Slowest relaxation of a stirred mixture of 3 species

N particles react by
2A ⇌ 2B, k = 1 forward, 4 back
A + B ⇌ 2C, k = 3 forward, 6 back
A + C ⇌ 2B, k = 2 forward, 4 back
A + C ⇌ B + C, k = 2 forward, 4 back
2B ⇌ 2C, k = 2 forward, 2 back
at rates k·nn′/N, or k·n(n − 1)/N for like reactants. Bound the master equation's least nonzero decay rate Δ, over all compositions, as N → ∞.

All bounds are rounded outwards (lower ones down, upper ones up). The percentage width comes from the printed bounds.

Write dp/dt = −Hp/N. Detailed balance holds at A:B:C = 2:1:1, so H is similar to a sum of positive terms hᵢⱼ, one for each pair of particles. Two particles: H = [[2,0,0,−8,0,0], [0,3,0,0,0,−12], [0,0,4,−8,−4,0], [−2,0,−2,20,0,−4], [0,0,−2,0,4,0], [0,−3,0,−4,0,16]] on AA,AB,AC,BB,BC,CC. So a pair term has norm at most 24.06.

Upper bounds. The fractions obey a′ = −2a² − 3ab − 4ac + 12b² + 4bc + 6c², b′ = 2a² − 3ab + 6ac − 20b² − 4bc + 10c², c′ = 6ab − 2ac + 8b² − 16c². Near an equilibrium, linear observables are eigenfunctions up to an error of order 1/√N, so each nonzero eigenvalue x of the linearized dynamics is at least Δ. Its matrix is minus the Jacobian. For example, by composition A:B:C,
2:1:1 has [[15,−22,−8], [−11,50,−28], [−4,−28,36]]/4, x(4x² − 101x + 508) = 0, so Δ ≤ (101 − √2073)/8 ≤ 6.9338.

Lower bounds. H² sums products of pair terms that coincide (≥ 0), share one particle (T) or are disjoint (R ≥ 0). If T + tR ≥ κH for n particles and some fixed t, averaging over the n-subsets of N particles gives T + tR(n − 3)/(N − 3) ≥ κH(N − 2)/(n − 2). For large N the left side is at most H², so Δ ≥ κ/(n − 2). For n = 3, κ is the least generalized eigenvalue away from the zero mode. On the class of connected states on which H acts:
AAA,AAB,AAC,ABB,ABC,ACC,BBB,BBC,BCC,CCC: H = [[6,0,0,−8,0,0,0,0,0,0], [0,8,0,0,0,−12,−24,0,0,0], [0,0,10,−8,−4,0,0,−8,0,0], [−6,0,−4,26,0,−4,0,0,−12,0], [0,0,−4,0,11,0,−24,−8,0,−36], [0,−6,0,−4,0,24,0,−8,−8,0], [0,−2,0,0,−2,0,60,0,−4,0], [0,0,−2,0,−2,−4,0,28,0,−12], [0,0,0,−6,0,−4,−12,0,24,0], [0,0,0,0,−3,0,0,−4,0,48]], T = [[24,0,0,−80,0,0,0,0,96,0], [0,74,0,0,32,−156,−1104,96,160,0], [0,0,64,−96,−36,0,96,−96,96,144], [−60,0,−48,306,8,−8,0,64,−340,0], [0,32,−36,16,200,32,−1128,−120,64,−1344], [0,−78,0,−8,16,340,240,−224,−272,0], [0,−92,8,0,−94,40,2400,0,−192,72], [0,24,−24,32,−30,−112,0,400,16,−408], [36,40,24,−170,16,−136,−576,16,372,0], [0,0,12,0,−112,0,72,−136,0,1536]], κ = −1.285
That proves nothing.

Lower bounds on Δ as n grows. Knabe's version uses only the n-particle gap ε and the pair term's norm, and the other columns are κ/(n − 2):
n | largest matrix | gap ε of H ≥ | Knabe (ε − 24.06)/(n − 2) | t = 0 | t = 1 | t = 100 | seconds
3 | 10 | 3.895 | none | fails (≈ −1.3) | fails (≈ −1.3) | fails (≈ −1.3) | 0.01
4 | 15 | 7.865 | none | 0.622 | 1.70 | 6.62 | 0.02
5 | 21 | 13.41 | none | 1.34 | 2.77 | 6.839 | 0.02
7 | 36 | 29.28 | 1.044 | 1.82 | 4.27 | 6.895 | 0.03
10 | 66 | 56.19 | 4.01 | 2.20 | 5.38 | 6.912 | 0.04
15 | 136 | 91.81 | 5.21 | 2.52 | 6.01 | 6.921 | 0.08
25 | 351 | 161.5 | 5.97 | 2.78 | 6.42 | 6.9271 | 0.7

So 6.9271 ≤ Δ ≤ 6.9338, a width of 0.097% of the upper bound. A worst state (uncertified) at n = 25, t = 100 has mean composition 50:24:26%, against 50:25:25% for the best equilibrium above.